22 + 2 unequal charges on the sphere S² with the inverse-cube repulsion 1/r³

24 classical particles lie on the unit sphere in ℝ³: 22 of kind A with charge q = 1 and 2 of kind B with charge q = 4. A pair at chord distance r has the energy qq′ times 1/r³. Enclose the lowest total energy E₀.

Bounds are rounded outwards (lower ones down, upper ones up). Unless stated otherwise, gaps come from the printed bounds, and shares of the gap are rounded so that they add up.

With t = x·y = 1 − r²/2, two unit charges have f(t) = 1/(2 − 2t)^(3/2). The zonal polynomials of S² are P₁ = t, P₂ = (3t² − 1)/2, P₃ = (5t³ − 3t)/2, P₄ = (35t⁴ − 30t² + 3)/8, … By the addition theorem, Σ_ij z_i z_j P_k(t_ij) ≥ 0 for any weights z.

First take z = q. Then any h = Σ c_k P_k ≤ f with c₁, c₂, … ≥ 0 gives E₀ ≥ [900c₀ − 54h(1)]/2, as Σq = 30 and Σq² = 54. That is the Delsarte–Yudin problem for M = 50/3 ≈ 16.667 equal particles. If their low multipoles vanished, a particle's partners would have Σ t^j = M⟨t^j⟩ − 1, with the uniform average ⟨t^j⟩, that is −1, 4.5556, −1, 2.3333, −1, 1.381, … The best h of degree m touches f at the nodes t of their Gauss or Radau rule, with weights w, and proves 27 Σ w f. The table uses the unrounded t and w.
m | t (w) | f(t) | lower bound
1 | −0.064 (15.67) | 0.3222 | 136
2 | −1 (3.86), 8/33 (11.8) | 0.1250, 0.5362 | 183
3 | −0.615 (7.61), 0.457 (8.05) | 0.1723, 0.8829 | 227.4
4 | −1 (1.64), −0.368 (7.66), 0.543 (6.37) | 0.1250, 0.2209, 1.145 | 248.1
5 | −0.817 (3.79), −0.163 (6.52), 0.588 (5.36) | 0.1444, 0.2820, 1.339 | 258.1
6 | −1 (0.42), −0.763 (3.74), −0.136 (6.24), 0.592 (5.27) | 0.1250, 0.1511, 0.2922, 1.358 | 258.8

A single h touches f at the same t for all pairs, whatever their charges. Instead give pairs of the kinds a and b their own h_ab = c_ab + Σ G_k[a, b] P_k ≤ f. If the matrices G_k are positive semidefinite, each multipole term T_k = ½ Σ_ij q_i q_j G_k[a_i, a_j] P_k(t_ij) is nonnegative, and E is a constant plus Σ_pairs qq′(f − h_ab) + Σ T_k. A certificate of degree 4, checked in interval arithmetic, is
h_AA = 0.8889 + 1.766 P₁ + 1.662 P₂ + 1.171 P₃ + 0.508 P₄
h_AB = 0.7701 + 1.288 P₁ + 1.019 P₂ + 0.553 P₃ + 0.176 P₄
h_BB = 0.6402 + 0.94 P₁ + 0.625 P₂ + 0.262 P₃ + 0.061 P₄
The G_k pass an exact positivity test, with determinants 0.0011, 0.00039, 0.00099, 1.2×10⁻⁵. The constant is qq′c_ab for each pair, less ½q² Σ_k G_k[a, a] for each particle:
E₀ ≥ 231 × 0.8889 + 176 × 0.7701 + 16 × 0.6402 − 11 × 5.107 − 16 × 1.888 = 264.7317.

Semidefinite programs give the best certificates. The middle columns are the dual optimum's nearest shell with at least 0.05 partners, as t (partners), and are uncertified.
degree | A around A | A around B | B around B | lower bound | seconds
1 | −0.014 (21) | −0.112 (22) | −0.221 (1) | 137 | 0.05
2 | 0.308 (15.29) | 0.175 (18.73) | −1 (1) | 187 | 0.08
4 | 0.634 (8.11) | 0.449 (10.12) | 0.184 (0.16) | 264.9 | 0.1
6 | 0.728 (5.36) | 0.522 (8.4) | −0.821 (1) | 295.45 | 0.2
8 | 0.74 (4.82) | 0.581 (6.71) | −0.713 (0.07) | 301.29 | 0.2
13 | 0.742 (4.74) | 0.579 (6.78) | −1 (1) | 301.55 | 0.4
22 | 0.742 (4.73) | 0.58 (6.75) | −1 (1) | 301.61 | 0.9

The best of 800 numerical descents (point group C2v) has its nearest pairs in these ranges (up to four in a row).
pairs | t (partners) | energy of all such pairs
A around A | 0.78 to 0.61 (4.73), 0.48 to 0.34 (1.09), 0.28 to 0.08 (4.55), −0.001 to −0.03 (0.91) | 197.18
A around B | 0.58 to 0.57 (7), 0.05 to −0.05 (8), −0.5 to −0.55 (4), −0.63 to −0.67 (3) | 104.31
B around B | −0.99 (1) | 2.01
So 301.61 ≤ E₀ ≤ 303.50. Relative to the upper bound, the gap is 15% with a single h of degree 6, and with matrices 55% at degree 1, 38% at 2, 13% at 4, 2.7% at 6, 0.73% at 8, 0.64% at 13 and 0.62% at 22.

From unrounded values, the last gap comes from f − h on AA pairs (45%), T₈ (14%), T₇ (9%), T₆ (6%) and other terms, each no larger (26% in all). In the degree-22 certificate, the top eigenvectors of G₁, G₂, …, times the charges, weight a B 2.52, 2.09, 1.61, 1.07, 0.5, −0.17, −0.85, −2.19 times as much as an A, against the charge ratio 4.